Replacing the long-range repulsion in a 12-dot piece of the triangular lattice by a short-range lower bound

The dots, with one orbital each, lie on a triangular grid:

   1
 2   3   4   5
       6       7   8
         9  10  11
          12

The 17 nearest-neighbour bonds are 1–2–3–4–5, 7–8, 9–10–11, 1–3, 3–6, 4–6, 5–7, 6–9, 7–10, 7–11, 8–11, 9–12 and 10–12. The Hamiltonian is H = −t Σ hᵢⱼ + U Σ nᵢ↑nᵢ↓ + Σ Vᵢⱼnᵢnⱼ, where hᵢⱼ = Σσ (c†ᵢσ cⱼσ + h.c.) hops along a bond. Here t = 1 and U = 12, so energies are in units of t. The last sum has each pair of dots once. At r spacings apart, Vᵢⱼ is 6/r rounded to 0.01.

E₀ is the lowest energy of this finite extended Hubbard model with four electrons. How much of the repulsion can a short-range model keep, while staying below it as an operator?

Bounds are rounded outwards (lower ones down, upper ones up), and the uniform repulsion W is rounded down. Errors come from the printed numbers.

Up to one-body terms the repulsion is ½Σᵢⱼ Vᵢⱼnᵢnⱼ, with Vᵢᵢ = U. Some of its rows are:
dot 1: 12.00, 6.00, 6.00, 3.46, 2.27, 3.00, 1.73, 1.38, 2.00, 1.66, 1.38, 1.50
dot 2: 6.00, 12.00, 6.00, 3.00, 2.00, 3.46, 1.66, 1.31, 2.27, 1.73, 1.38, 1.66
dot 3: 6.00, 6.00, 12.00, 6.00, 3.00, 6.00, 2.27, 1.66, 3.00, 2.27, 1.73, 2.00
dot 4: 3.46, 3.00, 6.00, 12.00, 6.00, 6.00, 3.46, 2.27, 3.46, 3.00, 2.27, 2.27
dot 5: 2.27, 2.00, 3.00, 6.00, 12.00, 3.46, 6.00, 3.46, 3.00, 3.46, 3.00, 2.27
dot 6: 3.00, 3.46, 6.00, 6.00, 3.46, 12.00, 3.00, 2.00, 6.00, 3.46, 2.27, 3.00

Put xᵢ = nᵢ − ρᵢ, with ρ = (0.46, 0.48, 0.27, 0.42, 0.16, 0.21, 0.17, 0.55, 0.19, 0.2, 0.28, 0.61) rounded from the density of H's numerical ground state, so that Σxᵢ = 0; all eigenvalues below are on such neutral vectors. If V − W is positive semidefinite on them, dropping ½x·(V − W)x can only lower the energy. This is Onsager's argument, and it leaves the repulsion W and a one-body potential. The simpler model's ground state, tried in the full H, also gives an upper bound. A uniform on-site W can be as large as V's least eigenvalue, 3.750, whose charge pattern is (0.02, −0.04, 0.01, −0.32, 0.34, 0.31, −0.48, 0.23, −0.35, 0.50, −0.16, −0.06). With W = 3.75, the dropped term's mean in H's numerical ground state is spread over V's eigenvectors as follows.

eigenvalue v | ⟨x²⟩ along it | ½(v − 3.75)⟨x²⟩
3.750 | 0.2400 | 0.000
4.088 | 0.2603 | 0.044
4.532 | 0.3220 | 0.126
5.100 | 0.2520 | 0.170
5.919 | 0.4248 | 0.461
6.591 | 0.2814 | 0.400
6.838 | 0.2984 | 0.461
8.529 | 0.1677 | 0.401
12.592 | 0.0953 | 0.421
14.684 | 0.0647 | 0.354
21.908 | 0.0279 | 0.253

A small semidefinite program then chooses, for each of three ranges, a W that is positive semidefinite on neutral vectors and makes that mean nearly least, and V − W ⪰ 0 is checked exactly after rounding. The longest-ranged W is not shown. The table has each entry where some W isn't 0.

dot or pair | V | W on-site | W up to one bond
1 | 12.00 | 5.86 | 9.04
2 | 12.00 | 5.65 | 9.28
3 | 12.00 | 3.89 | 7.59
4 | 12.00 | 4.12 | 6.90
5 | 12.00 | 4.05 | 8.00
6 | 12.00 | 3.88 | 6.57
7 | 12.00 | 2.89 | 5.72
8 | 12.00 | 5.43 | 7.67
9 | 12.00 | 2.76 | 8.03
10 | 12.00 | 2.18 | 6.49
11 | 12.00 | 5.24 | 7.92
12 | 12.00 | 6.86 | 7.60
1–2 | 6.00 | 0 | 3.52
1–3 | 6.00 | 0 | 2.62
2–3 | 6.00 | 0 | 2.71
3–4 | 6.00 | 0 | 1.60
3–6 | 6.00 | 0 | 1.57
4–5 | 6.00 | 0 | 2.20
4–6 | 6.00 | 0 | 1.51
5–7 | 6.00 | 0 | 1.56
6–9 | 6.00 | 0 | 1.90
7–8 | 6.00 | 0 | 1.10
7–10 | 6.00 | 0 | 1.44
7–11 | 6.00 | 0 | 1.56
8–11 | 6.00 | 0 | 2.27
9–10 | 6.00 | 0 | 1.76
9–12 | 6.00 | 0 | 2.35
10–11 | 6.00 | 0 | 1.70
10–12 | 6.00 | 0 | 1.33

Each interacting model's energy is certified by Cholesky factorization in every spin sector, in about 2.3 s. The best determinant found, which breaks spin symmetry with |n↑ − n↓| up to 0.66, gives 7.468, which is 0.274 above the last row's upper bound. Errors are measured from that bound, as shares of this correlation energy.

W | largest eigenvalue of V − W | dropped term's mean in H's state | Σ⟨nᵢ↑nᵢ↓⟩ in the simpler model | E₀ ≥ | E₀ ≤ | lower bound's error
none (Hartree) | 21.91 | 7.655 | 0.40 | −3.211 | 11.444 | 3797%
uniform on-site | 18.16 | 3.091 | 0.15 | 3.198 | 8.755 | 1458%
on-site | 17.39 | 2.015 | 0.11 | 4.407 | 8.732 | 1017%
up to one bond | 9.12 | 0.656 | 0.03 | 6.476 | 7.274 | 262%
up to two bonds | 3.10 | 0.245 | 0.03 | 6.937 | 7.206 | 94%
all of V | 0.00 | 0.000 | 0.03 | 7.193 | 7.194 | –

A lower bound loses the dropped mean plus whatever the simpler model gains by relaxing: in the row “on-site”, 2.015 + 0.772 = 2.787. Cutting V off in the fluctuations x, while keeping the one-body potential, isn't safe. Taking U alone or U and the bonds' Vᵢⱼ as W leaves least eigenvalues of −8.25 and −8.58 in V − W, and gives energies of about 12.972 and 7.218, both above E₀.